Sharing the kinetic energy among the terms of the potential 10r + 0.5r^(3/2) + r⁶

In the continuum in three dimensions, H = −∇² + V(r) (ħ = 1, mass ½), with V(r) = 10r + 0.5r^(3/2) + r⁶. Bound the lowest level E for ℓ = 0, ℓ = 1 and ℓ = 3 by splitting H into three one-term problems. Errors, in brackets, are relative to the kinetic energy.

Bounds are rounded outwards (lower ones down, upper ones up), and the scaled levels ε are rounded down. Errors come from the printed numbers.

Give each term a share x of T = −∇². The lowest level of a sum is at least the sum of the lowest levels, which by scaling are 10^(2/3) x^(1/3) ε for 10r, 0.5^(4/7) x^(3/7) ε for 0.5r^(3/2) and x^(3/4) ε for r⁶. Each ε is the level for coefficients of unit size. It depends on λ, where the centrifugal term is (λ² − ¼)/r². Validated node counts bound ε from below. The best shares make ⟨T⟩ equal in the pieces' own ground states. Next, λ²/r² can have its own shares y, so that a piece's kinetic part is proportional to x(−d²/dr² − 1/(4r²)) + yλ²/r², and its own λ is λ√(y/x). The best y make the pieces agree on ⟨1/r²⟩ too. Moments are uncertified, as is a piece's slack, which is its energy in the true state minus its lowest level. Errors are measured from the middle of the true level's interval.

For ℓ = 0, λ = 0.5, and the true level has 11.7625 < E < 11.7626, ⟨T⟩ ≈ 4.66 and ⟨1/r²⟩ ≈ 6.30. With ε = 2.3381, 2.70809 and 4.33859, equal shares give 7.525 + 1.138 + 1.903, or E ≥ 10.56 (26%), and ⟨T⟩ ≈ 7.52, 1.46 and 4.28. Shares 0.7008, 0.0452 and 0.254 give 9.6396 + 0.4834 + 1.5523, or E ≥ 11.675 (1.9%), with ⟨T⟩ ≈ 4.59, 4.58 and 4.58, and ⟨1/r²⟩ ≈ 6.62, 6.34 and 5.21. With both kinds of share:
term | x | y | own λ | ε | level | ⟨1/r²⟩ | share of slack
10r | 0.656 | 0.7761 | 0.54385 | 2.38718 | 9.6276 | 6.29 | 42%
0.5r^(3/2) | 0.044 | 0.0459 | 0.51068 | 2.72521 | 0.4808 | 6.29 | 1%
r⁶ | 0.3 | 0.178 | 0.38514 | 3.91993 | 1.5890 | 6.30 | 57%
This sums to E ≥ 11.697 (1.4%), so y removes 25% of the error. The radial function exp(−½(r/b)²) has ⟨H⟩ ≈ 1.5/b² + 11.2838b + 0.639229b^(3/2) + 13.125b⁶. At b = 0.566 that is 4.6823 + 6.3866 + 0.2722 + 0.4315, so E ≤ 11.773 (0.22%).

For ℓ = 1, λ = 1.5, and the true level has 17.9694 < E < 17.9695, ⟨T⟩ ≈ 7.95 and ⟨1/r²⟩ ≈ 2.07. With ε = 3.36125, 4.25082 and 8.46549, equal shares give 10.818 + 1.786 + 3.714, or E ≥ 16.31 (21%), and ⟨T⟩ ≈ 10.8, 2.30 and 8.36. Shares 0.5374, 0.0386 and 0.424 give 12.684 + 0.709 + 4.448, or E ≥ 17.84 (1.6%), with ⟨T⟩ ≈ 7.87, 7.87 and 7.87, and ⟨1/r²⟩ ≈ 2.21, 2.15 and 1.87. With both kinds of share:
term | x | y | own λ | ε | level | ⟨1/r²⟩
10r | 0.43 | 0.6075 | 1.7829 | 3.62291 | 12.69250 | 2.08
0.5r^(3/2) | 0.034 | 0.0415 | 1.6572 | 4.4843 | 0.70845 | 2.07
r⁶ | 0.536 | 0.351 | 1.2138 | 7.20107 | 4.51098 | 2.07
This sums to E ≥ 17.911 (0.74%), so y removes 55% of the error. The radial function r exp(−½(r/b)^2.2) has ⟨H⟩ ≈ 3.02301/b² + 13.7532b + 0.835636b^(3/2) + 20.9058b⁶. At b = 0.616 that is 7.9667 + 8.4720 + 0.4040 + 1.1422, so E ≤ 17.985 (0.20%).

For ℓ = 3, λ = 3.5, and the true level has 30.9436 < E < 30.9437, ⟨T⟩ ≈ 16.0 and ⟨1/r²⟩ ≈ 0.976. With ε = 5.05092, 7.10007 and 18.9027, equal shares give 16.26 + 2.98 + 8.29, or E ≥ 27.5 (22%), and ⟨T⟩ ≈ 16.3, 3.84 and 18.7. Shares 0.344, 0.0276 and 0.6284 give 16.427 + 1.026 + 13.341, or E ≥ 30.79 (0.96%), with ⟨T⟩ ≈ 15.9, 15.9 and 15.9, and ⟨1/r²⟩ ≈ 1.04, 1.03 and 0.939. With both kinds of share:
term | x | y | own λ | ε | level | ⟨1/r²⟩
10r | 0.22 | 0.387 | 4.6421 | 5.89615 | 16.5212 | 0.978
0.5r^(3/2) | 0.02 | 0.0303 | 4.3080 | 8.1943 | 1.0313 | 0.978
r⁶ | 0.76 | 0.5827 | 3.0647 | 16.4111 | 13.3582 | 0.977
This sums to E ≥ 30.910 (0.21%), so y removes 78% of the error. The radial function r³ exp(−½(r/b)^2.4) has ⟨H⟩ ≈ 6.8974/b² + 16.7897b + 1.10753b^(3/2) + 41.7955b⁶. At b = 0.657 that is 15.9792 + 11.0308 + 0.5898 + 3.3614, so E ≤ 30.962 (0.11%).